Ground state of a quantum graph with one independent loop and four Dirichlet ends

The wires are AB, BC, BD, CH, DE, EF, EG, GH, GJ, HI, CO, DO, JO, JO of length 1. On each, the Hamiltonian is −d²/dx². At an end marked O, ψ = 0. At the vertices A to J, ψ is continuous and its outgoing slopes add up to zero. Bound the lowest level λ₁.

Bounds are rounded outwards (lower ones down, upper ones up), and the tabulated energies are rounded up. Gaps come from the printed bounds.

The total length is 14, and cutting AB, EF or HI would isolate a part from O, so rearrangement onto an interval with one free end gives λ₁ ≥ π²/784 ≥ 0.0125.

The torsion function w solves −w″ = 1. Its vertex values, named after the vertices, obey Σ(own − neighbour's)/ℓ = Σℓ/2, summed over a vertex's wires, of lengths ℓ:

2A − 2B = 1
−2A + 6B − 2C − 2D = 3
−2B + 6C − 2H = 3
−2B + 6D − 2E = 3
−2D + 6E − 2F − 2G = 3
−2E + 2F = 1
−2E + 6G − 2H − 2J = 3
−2C − 2G + 6H − 2I = 3
−2H + 2I = 1
−2G + 6J = 3

So (A, B, C, D, E, F, G, H, I, J) = (65, 59, 47, 47, 64, 70, 57, 64, 70, 25)/12.

wire | ℓ | w, with x from the first end | maximum | ∫w | ∫w²
AB | 1 | 65/12 − x²/2 | 65/12 at A | 21/4 | 27.58
BC | 1 | 59/12 − x/2 − x²/2 | 59/12 at B | 9/2 | 20.33
BD | 1 | 59/12 − x/2 − x²/2 | 59/12 at B | 9/2 | 20.33
CH | 1 | 47/12 + 23x/12 − x²/2 | 16/3 at H | 113/24 | 22.34
DE | 1 | 47/12 + 23x/12 − x²/2 | 16/3 at E | 113/24 | 22.34
EF | 1 | 16/3 + x − x²/2 | 35/6 at F | 17/3 | 32.13
EG | 1 | 16/3 − x/12 − x²/2 | 16/3 at E | 41/8 | 26.30
GH | 1 | 19/4 + 13x/12 − x²/2 | 16/3 at H | 41/8 | 26.30
GJ | 1 | 19/4 − 13x/6 − x²/2 | 19/4 at G | 7/2 | 12.84
HI | 1 | 16/3 + x − x²/2 | 35/6 at I | 17/3 | 32.13
CO | 1 | 47/12 − 41x/12 − x²/2 | 47/12 at C | 49/24 | 5.45
DO | 1 | 47/12 − 41x/12 − x²/2 | 47/12 at D | 49/24 | 5.45
JO | 1 | 25/12 − 19x/12 − x²/2 | 25/12 at J | 9/8 | 1.63
JO | 1 | 25/12 − 19x/12 − x²/2 | 25/12 at J | 9/8 | 1.63

For a positive function, the least value of −w″/w is a lower bound (Barta), so λ₁ ≥ 1/max w ≥ 0.1714. As a trial state, w gives λ₁ ≤ ∫w/∫w² ≈ 55.083/256.78, at most 0.2146.

Grounding one more vertex (ψ = 0 there) gives a lowest level of at most λ₂. The new torsion function peaks at 225/46 for A, 89/22 for B, 161/37 for C, 161/37 for D, 3.810 for E, 4.746 for F, 23/6 for G, 3.810 for H, 4.746 for I and 5 for J. With E grounded it has A = 415/116, B = 357/116, C = 305/116, D = 177/116, F = 1/2, G = 231/116, H = 96/29, I = 221/58, J = 135/116 and peaks at I, so Barta gives λ₂ ≥ 0.262.

With more digits, the energy of w is 55.0833/256.783 ≈ 0.214513, and its variance is 14/256.783 − 0.214513² ≈ 0.008505. Temple's bound is 0.214513 − 0.008505/(0.262 − 0.214513), so λ₁ ≥ 0.0354, no better than Barta's 0.1714. Each further step solves −v″ = w and replaces w by v. The table gives its energy and variance, and Temple's bound both with λ₂ ≥ 0.262 and with λ₂ ≥ 0.673, which an exact count of levels proves.

step | upper | variance | lower, with 0.262 | with 0.673 | smaller gap/upper | time so far
1 | 0.21452 | 0.00850 | 0.0354 | 0.1959 | 8.7% | <1 ms
2 | 0.2122034 | 4.0905×10⁻⁵ | 0.211381 | 0.212114 | 0.042% | 3 ms
3 | 0.21218041 | 5.17×10⁻⁷ | 0.2121700 | 0.2121792 | 0.00057% | 5 ms
4 | 0.212180020 | 1.131×10⁻⁸ | 0.212179792 | 0.212179995 | 1.2×10⁻⁵% | 7 ms